Lowest level of a nonomino with free, attractive and repulsive walls

· · · A ·
B C D E F
G H I · ·

In the union of these 9 unit squares, a particle has the energy ∫|∇ψ|² + ∮αψ², so that ∂ψ/∂n + αψ = 0 on the boundary. Here α = 5 along the left of A; α = −1 along the right of I and the top of F; and α = 0 (free, or Neumann) on every other wall. Bound the lowest eigenvalue λ, in the continuum, and decide its sign. Also bound s = ∫ψ² over the walls with α = −1, for the normalized ground state.

Bounds are rounded outwards (lower ones down, upper ones up). Gaps and the bounds on s come from the printed numbers.

A constant ψ gives λ ≤ (5×1 − 1×2)/9 = 1/3. Along a straight run of squares, the energy per unit probability is at least the lowest level of an interval with the same length and end coefficients.

direction | runs | length | α at the ends | level ≥
along x | A | 1 | 0, 5 | 1.726
along x | BCDEF | 5 | 0, 0 | 0
along x | GHI | 3 | −1, 0 | −1.010
along y | AE, BG, CH, DI | 2 | 0, 0 | 0
along y | F | 1 | −1, 0 | −1.440

No square's two runs are cheaper than F's, so slicing gives λ ≥ −1.44.

From above, try a piecewise bilinear ψ with these corner values:

 ·  ·  ·  1  3  ·
 3  3  4  3  9 20
 3  3  4  7  9 10
 3  3  5 12  ·  ·

Summed over A to I, ∫|∇ψ|² = (208 + 0 + 6 + 46 + 136 + 466 + 0 + 16 + 220)/6 = 183 and ∫ψ² = (676 + 324 + 444 + 748 + 1828 + 5392 + 324 + 514 + 1870)/36 = 1010/3. The integral of ψ² is 938/3 where α = −1 and 13/3 where α = 5. So λ ≤ −162/505 ≤ −0.3207.

Hersch's method gives each shared edge its own number p, and adds p∫ψ² over that edge to the energy on one side and −p∫ψ² on the other, which changes nothing in total. Each square then separates into intervals with these Robin coefficients at their ends (α at walls), and λ is at least the lowest square's level. The table gives each interval's two coefficients and its ground state, with rounded constants and coordinates measured within the square, and adds up the exact levels, each rounded down.

square | x ends: ground state | y ends: ground state | level ≥
A | (5, 0): cos(1.31(1−x)) | (−1.4, 0): cosh(1.54(1−y)) | 1.726 − 2.360 = −0.634
B | (0, −0.5): cosh(0.772x) | (0, 0): 1 | −0.596
C | (0.5, −0.6): cosh(0.643x + 1.0) | (−0.2, 0): cosh(0.463(1−y)) | −0.414 − 0.215 = −0.629
D | (0.6, −0.4): sinh(0.194x + 0.33) | (−0.5, 0): cosh(0.772(1−y)) | −0.038 − 0.596 = −0.634
E | (0.4, −1.1): cosh(1.20x + 0.35) | (0, 1.4): cos(0.967y) | −1.450 + 0.934 = −0.516
F | (1.1, 0): cos(0.890(1−x)) | (0, −1): cosh(1.20y) | 0.792 − 1.440 = −0.648
G | (0, −0.5): cosh(0.772x) | (0, 0): 1 | −0.596
H | (0.5, −0.8): cosh(0.880x + 0.65) | (0, 0.2): cos(0.433y) | −0.774 + 0.187 = −0.587
I | (0.8, −1): cosh(1.03x + 1.0) | (0, 0.5): cos(0.653y) | −1.067 + 0.426 = −0.641

Hence λ ≥ −0.648, set by F. Subdividing tightens this. Each row below uses the optimal p on its grid for the lower bound, and Rayleigh–Ritz with piecewise biquadratic functions for the upper one. The best trial state's kinetic energy is 0.838. Graded parts grow as 1:3:5:… from both ends.

parts per side | numbers p | functions | lower | upper | gap/kinetic energy | time
1 | 10 | 53 | −0.625 | −0.512 | 13% | 10 ms
2 equal | 56 | 177 | −0.583 | −0.529 | 6.4% | 20 ms
4 graded | 256 | 641 | −0.553 | −0.538 | 1.8% | 50 ms
8 graded | 1088 | 2433 | −0.5439 | −0.5399 | 0.48% | 0.1 s
16 graded | 4480 | 9473 | −0.5413 | −0.5402 | 0.13% | 0.8 s

The attraction pulls λ below zero, which the bilinear trial state is the first to prove.

If α = −1 is changed to β, the old ground state shows that the new level is at most −0.5402 + (β + 1)s.

β | lower | upper | hence
−1.5 | −1.4649 | −1.4617 | s ≤ 1.85
−1.1 | −0.6910 | −0.6889 | s ≤ 1.51
−0.9 | −0.4105 | −0.4088 | s ≥ 1.29
−0.5 | −0.06698 | −0.06621 | s ≥ 0.946

The best biquadratic trial state has s = 1.40, with 85.3% along the top of F and 14.7% along the right of I.